The magnetization curve of the spin-(½, 1) Heisenberg sawtooth chain

Each cell n ∈ ℤ has spins aₙ and bₙ of lengths ½ and 1 (ħ = 1), and

H = H₀ − h Sᶻ_total, with H₀ = Σₙ [aₙ·bₙ + bₙ·aₙ₊₁ + 1.5 aₙ·aₙ₊₁].

Bound M, the ground state's Sᶻ per cell, for h ≥ 0.

Bounds on energies, M and h are rounded outwards (lower ones down, upper ones up). Widths come from the printed bounds.

Let e(h) be the ground-state energy per cell. At h = 0.8, the translates of

K = 0.4 a₁·b₁ + 0.6 a₂·b₂ + 0.6 b₁·a₂ + 0.4 b₂·a₃ + 0.75 a₁·a₂ + 0.75 a₂·a₃ − 0.15 aᶻ₁ − 0.5 aᶻ₂ − 0.15 aᶻ₃ − 0.4 bᶻ₁ − 0.4 bᶻ₂

add up to H. The lowest sectors of K begin at −1.236 for total Sᶻ = −½ (18 states), −1.669 for ½ (18), −1.750 for 3/2 (12) and −1.646 for 5/2 (5). So e(0.8) ≥ −1.750.

Below, L ≤ e comes in the same way from clusters of up to nine spins, with optimized weights. These are separate certificates, which are not printed, and L(0.8) = −1.689 improves on the bound from K. A matrix-product state with ⟨H₀⟩ ≤ ε and magnetization m (both rounded safely) gives e ≤ U = ε − hm, rounded up. Reversing all spins shows that M ≥ 0 for h > 0. A ground state at h is a trial state at h′, so (h′ − h)M ≤ U(h) − L(h′), and the best h′ on each side gives the last column. A cluster certificate proves M = 1.5 for h > 5.001.

h | ε | m | U | L | proved M
0 | −1.2434 | 0.5 | −1.2434 | −1.2465 | within ±0.52
0.4 | −1.2434 | 0.5 | −1.4434 | −1.4489 | 0.49 to 0.62
0.8 | −1.0825 | 0.7264 | −1.6636 | −1.689 | 0.53 to 0.90
1.2 | −0.9498 | 0.8641 | −1.9867 | −2.023 | 0.74 to 0.98
1.6 | −0.8584 | 0.9302 | −2.3467 | −2.383 | 0.82 to 1.02
2 | −0.7766 | 0.9759 | −2.7284 | −2.763 | 0.88 to 1.05
2.4 | −0.7254 | 1 | −3.1254 | −3.159 | 0.92 to 1.09
2.8 | −0.6303 | 1.0366 | −3.5327 | −3.568 | 0.96 to 1.13
3.2 | −0.5121 | 1.0759 | −3.9549 | −3.993 | 0.99 to 1.16
3.6 | −0.3613 | 1.1202 | −4.394 | −4.432 | 1.03 to 1.20
4 | −0.164 | 1.172 | −4.852 | −4.878 | 1.07 to 1.26
4.4 | 0.1121 | 1.2376 | −5.3333 | −5.353 | 1.13 to 1.33
4.8 | 0.5818 | 1.3393 | −5.8468 | −5.86501 | 1.23 to 1.45
5.2 | 1.375 | 1.5 | −6.425 | −6.425 | 1.5

The trial energy −1.2434 − 0.5h exceeds L(0) by at most 0.0031 and L(0.4) by at most 0.0055, so 0.5 − 0.0031/h ≤ M ≤ 0.5 + 0.0055/(0.4 − h) in between. For 0.1 ≤ h ≤ 0.3, this keeps M within 0.469 to 0.555, where 1/2 is 1/3 of saturation. The trial state at h = 0 has, averaged over n, ⟨aᶻₙ⟩ = −0.198, ⟨bᶻₙ⟩ = 0.698, ⟨aₙ·bₙ⟩ = −0.669, ⟨bₙ·aₙ₊₁⟩ = −0.669 and ⟨aₙ·aₙ₊₁⟩ = 0.064.

At h = 0.4, the rows 0 and 0.8 give (−1.2465 + 1.4434)/0.4 ≤ M ≤ (−1.4434 + 1.689)/0.4. That interval depends on the cluster (a run of sites in the order a₁, b₁, a₂, …) as follows.

best of up to three clusters of each length, by the sum of both L | L(0) | L(0.8) | M(0.4) | width, as a part of saturation | time
a₁b₁a₂ | −1.62501 | −1.92501 | 0 to 1.21 | 81% | 0.02 s
a₁…b₂ | −1.36 | −1.92501 | 0.20 to 1.21 | 67% | 0.04 s
a₁…a₃ | −1.25001 | −1.75 | 0.48 to 0.77 | 19% | 0.06 s
a₁…b₃ | −1.25001 | −1.748 | 0.48 to 0.77 | 19% | 0.1 s
a₁…a₄ | −1.2485 | −1.705 | 0.48 to 0.66 | 12% | 0.3 s
a₁…b₄ | −1.2484 | −1.705 | 0.48 to 0.66 | 12% | 2 s
first table (up to 9 spins) | −1.2465 | −1.689 | 0.49 to 0.62 | 8.7% | 1 s

The rounded table can't prove an exactly flat plateau, but it limits how wide one can be. A state of magnetization M has ⟨H₀⟩ ≥ L + hM for every row of the first table. To be a ground state it must lie at or below every trial energy, which is possible only between the fields listed here for chosen values of M.

M | ⟨H₀⟩ ≥ | lowest h | highest h
0 | −1.2465 | 0 | (−1.2434 + 1.2465)/0.5 ≤ 0.01
1/2 | −1.2465 | 0 | (−1.0825 + 1.2465)/(0.7264 − 0.5) ≤ 0.73
1 | −0.759 | (−0.759 + 0.8584)/(1 − 0.9302) ≥ 1.42 | (−0.5121 + 0.759)/(1.0759 − 1) ≤ 3.26